Four spin-polarized electrons on Haldane's sphere at 2l = 7 with softened Coulomb repulsion

N = 4 spin-polarized electrons share the 8 orbitals of one Landau level on a sphere, a finite shell with l = 7/2. That is one flux quantum above the value 2l = (5/2) N − 4 of Jain's ν = 2/5 state. With n_m the number of pairs of angular momentum 2l − m (m odd), and Haldane's pseudopotentials V_m as coefficients,
H = 0.2694 n₁ + 0.2379 n₃ + 0.2223 n₅ + 0.2163 n₇.
These are the rounded values for 1/√(r² + 9) (in units of e²/εℓ) in the n = 0 Landau level, with r the chord in magnetic lengths ℓ and radius √(7/2). There is no neutralizing background. Bound the ground-state energy E.

Bounds are rounded outwards (lower ones down, upper ones up), and the certificate's constant down. Gaps come from the printed numbers.

The 4 numbers n_m ≥ 0 sum to 6. Spread evenly over the pair states they give 1.493807, the mean energy of all 70 states. The occupations 00111100 of the L_z orbitals give E ≤ 1.463783. An unrestricted determinant (60 ms) gives E ≤ 1.460542. The best vector in 8 occupation states (8 ms) gives E ≤ 1.449028. Gaps to the best upper bound are given as shares of the 0.044779 gained below that mean.

Minimizing ⟨H⟩ over mean n_m, under conditions that every state obeys, bounds E from below. The rank-k density multipole has the square G_k = 4 + 2 Σ R_k(m) n_m ≥ 0, where the 6j symbol in R_k(m) = 8(−1)^m{7/2 7/2 7−m; 7/2 7/2 k} makes it a polynomial in x = (7 − m)(8 − m)/31.5 − 1: R₁ = x, R₂ = (63 x² + 2 x − 21)/40.
With G₁ alone, the minimum 1.435990 has n₁ = 3/11 and n₃ = 63/11, where R₁ ≈ 0.333, −0.365 and G₁ = 0. Dually, with rounded multipliers, every V_m ≥ 0.2543 + 0.0451 R₁, and Σ R_k n_m ≥ −2, so E ≥ 6·0.2543 − 2·0.0451 ≥ 1.435600.
With G₁, …, G₅ alone, the minimum 1.438213 has n₁ = 13/22, n₃ = 54/11 and n₅ = 0.5, where R₅ ≈ −0.124, −0.446, 0.524 and G₁ = G₅ = 0. Dually, again with rounded multipliers, every V_m ≥ 0.2554 + 0.0434 R₁ + 0.0038 R₅, so E ≥ 6·0.2554 − 2·0.0472 ≥ 1.438000.
Each row gives the bound, and the multipole that its minimum violates most, both from unrounded n_m.
conditions | E ≥ | gap | worst multipole | time
G_k, k ≤ 1 | 1.435990 | 29% | G₅ = −1.2 | <1 ms
G_k, k ≤ 2 | 1.435990 | 29% | G₅ = −1.2 | <1 ms
G_k, k ≤ 3 | 1.435990 | 29% | G₅ = −1.2 | <1 ms
G_k, k ≤ 4 | 1.435990 | 29% | G₅ = −1.2 | <1 ms
G_k, k ≤ 5 | 1.438213 | 24% | all ≥ 0 | <1 ms
Onsager's choice, subtracting the potential's own multipole expansion, gives 1.432945 (gap 36%).

A rounded certificate for the full linear program subtracts
0.0217 G₁ + 0.0019 G₅
from H, leaving the constant −0.0944000 and pair energies ≥ 0.2554027. So E ≥ 6·0.2554027 − 0.0944000 ≥ 1.438016. The best trial state's excess of 0.011012 over that sits, by unrounded values, in G₁ (75%) and G₅ (23%), with the other 2% in smaller terms. The unrounded certificate, which isn't printed, proves the stronger 1.438213.

For cubic O, O†O + OO† has no three-body part, so it constrains the n_m too. Its positivity for O = a†a†a† (T1: 6 blocks up to 1×1, 10 ms) gives 1.448367 (gap 1.5%). Adding O = a†a†a (T2: 10 blocks up to 4×4, 30 ms) gives 1.448957 (gap 0.16%). In all, 1.448957 ≤ E ≤ 1.449028, with the lower bound from the run with T2, whose own certificate isn't printed.

The mean n_m at each optimum, and the structure factor from all the unrounded n_m (uncertified):
m | x | spread evenly | linear program | + T1, T2 | best trial
1 | 0.33 | 2.79 | 0.59 | 1.18 | 1.18
3 | −0.37 | 1.93 | 4.91 | 3.83 | 3.82
5 | −0.81 | 1.07 | 0.50 | 0.99 | 1.00
7 | −1.00 | 0.21 | 0 | 0.00 | 0
G_k/4 for k = 1, …, 7, linear program: 0, 0.20, 1.91, 1.09, 0, 0.09, 0.71.
+ T1, T2: 0.09, 0.40, 1.51, 0.85, 0.33, 0.18, 0.63.
Best trial: 0.10, 0.40, 1.51, 0.85, 0.34, 0.18, 0.63.

Adding ⟨H⟩ ≤ 1.449032 (just above the upper bound) and extremizing each quantity proves that every ground state has 1.17 ≤ ⟨n₁⟩ ≤ 1.24, 3.70 ≤ ⟨n₃⟩ ≤ 3.84, 5.70 ≤ ⟨G₃⟩ ≤ 6.05 and G₁ ≤ 0.384. As L(L + 1) = 15.75 G₁, its angular momentum is L ≤ 2, out of a possible 8.